The head of the 1 ← 0 band of ²⁶Mg¹⁹⁷Au

For the ²Σ⁺ state of ²⁶Mg¹⁹⁷Au, with electron spin ignored, let ρ = r/(2.451 Å) > 0 be the scaled bond length and z = 1 − 1/ρ. At rotational quantum number J, in cm⁻¹,

H_J = 0.1222(−d²/dρ² + J(J + 1)/ρ²) + V, V = 170800z² − 177000z³ − 230000z⁴ − 1297000z⁵ + 8700000z⁶.

The constant B = 0.1222 belongs to the reduced mass 22.955 u. V was fitted to CCSD(T)/def2-TZVPP energies from 2.22 to 2.90 Å (rms error 2 cm⁻¹ about its unrounded minimum) and made to keep a single well outside that range; the rounded numbers define H_J.

Its eigenvalues are E(v, J), v = 0, 1, …. The R branch has lines R(J) = E(1, J + 1) − E(0, J). Find a J at which they stop rising and turn back, and prove it. All claims are about this model, not about experiment.

Bounds, including derived ones, are rounded outwards (lower ones down, upper ones up). Widths come from the rounded bounds, not all of which are printed.

An uncertified grid solution has rotational constants B₀ = 0.1218810 and B₁ = 0.1212358. With m = J + 1 the lines are then near 286.48 + 0.2431168m − 0.0006452m², highest at J ≈ 187.4. The centrifugal term −4Dm³, with D = 0.1222²/170800 = 8.74×10⁻⁸, moves this to 165.0, and the grid's own lines peak at J = 159. A proof needs opposite signs for

R(159) − R(158) = E(1, 160) − E(1, 159) − E(0, 159) + E(0, 158),
R(160) − R(159) = E(1, 161) − E(1, 160) − E(0, 160) + E(0, 159).

Upper bounds alone decide neither. Sharp lower bounds up to v = 1 need a rough one on v = 2. Sturm's theorem gives V ≥ 120700(z + 0.005)² − 11 on z < 1. This Kratzer potential has the exact levels 120700·1.005²·(1 − g/n²) − 11, with g = 120700/0.1222 = 987725.041 and n = v + ½ + √(g + (J + ½)²). Hence E(2, 158) ≥ 3601.2 (n = 1008.903145), E(2, 159) ≥ 3638.2 (n = 1009.061121), E(2, 160) ≥ 3675.5 (n = 1009.220066) and E(2, 161) ≥ 3713 (n = 1009.379978).

At J = 160, the 2 functions ρ^(1149.1 + k) exp(−1124ρ), k = 0, 1, have Ritz values θ = 3225.536, 3495.088, rounded up. The residuals (H − θᵢ)φᵢ of the Ritz vectors have the Gram matrix

G ≈ [17.87, −4.682; −4.682, 70.36].

The distances to 3675.5 are d = 450.0, 180.4. Lehmann's lower bounds are the eigenvalues of the matrix form of Temple's formula,

θᵢδᵢⱼ − Gᵢⱼ/√(dᵢdⱼ) ≈ [3225.496, 0.016; 0.016, 3494.697],

namely E(0, 160) ≥ 3225.496 and E(1, 160) ≥ 3494.697.

The table's first two rows take their upper bounds from ρ^1149.1 to ρ^1150.1, times exp(−1124ρ), and each later row adds one power at either end. Widths of enclosures are relative to 2B = 0.2444, the spacing of lines near the band's origin. Bounds that are not printed are kept to 7 decimals. Lehmann's times leave out optimizing the Kratzer potential and the exponents.

lower bounds | width of E(0, 160) | width of E(1, 160) | R(159) − R(158) | R(160) − R(159) | time
Kratzer | 8170% | 22200% | [−74, 75] | [−75, 75] | 200 ms
Lehmann, 2 functions | 16% | 160% | [−0.45, 0.44] | [−0.45, 0.46] | 20 ms
Lehmann, 4 functions | 0.034% | 156% | [−0.39, 0.39] | [−0.39, 0.38] | 20 ms
Lehmann, 6 functions | 0.0056% | 0.11% | [0.00009, 0.00063] | [−0.00178, −0.00121] | 30 ms
Lehmann, 8 functions | 4.1×10⁻⁵% | 0.0060% | [0.000348, 0.000376] | [−0.001506, −0.001473] | 30 ms
Lehmann, 10 functions | 4.1×10⁻⁵% | 8.2×10⁻⁵% | [0.0003628, 0.0003634] | [−0.0014889, −0.0014882] | 40 ms

Both signs are first decided with 6 functions. The last row gives

J | E(0, J) | E(1, J + 1) | R(J)
158 | [3150.6087416, 3150.6087417] | [3457.6549535, 3457.6549537] | [307.0462118, 307.0462121]
159 | [3187.9529606, 3187.9529607] | [3494.9995356, 3494.9995358] | [307.0465749, 307.0465752]
160 | [3225.5140126, 3225.5140127] | [3532.5590990, 3532.5590993] | [307.0450863, 307.0450867]

So the R branch of ²⁶Mg¹⁹⁷Au turns back at J = 159, about 20.6 cm⁻¹ above the band's origin. The rigid estimate 187.4 is 28 lines too late, and the corrected one, 165.0, is 6 lines too late.

Gaps and ratios use the printed bounds unless stated. Intermediate decimals and uncertified values are each rounded from full precision.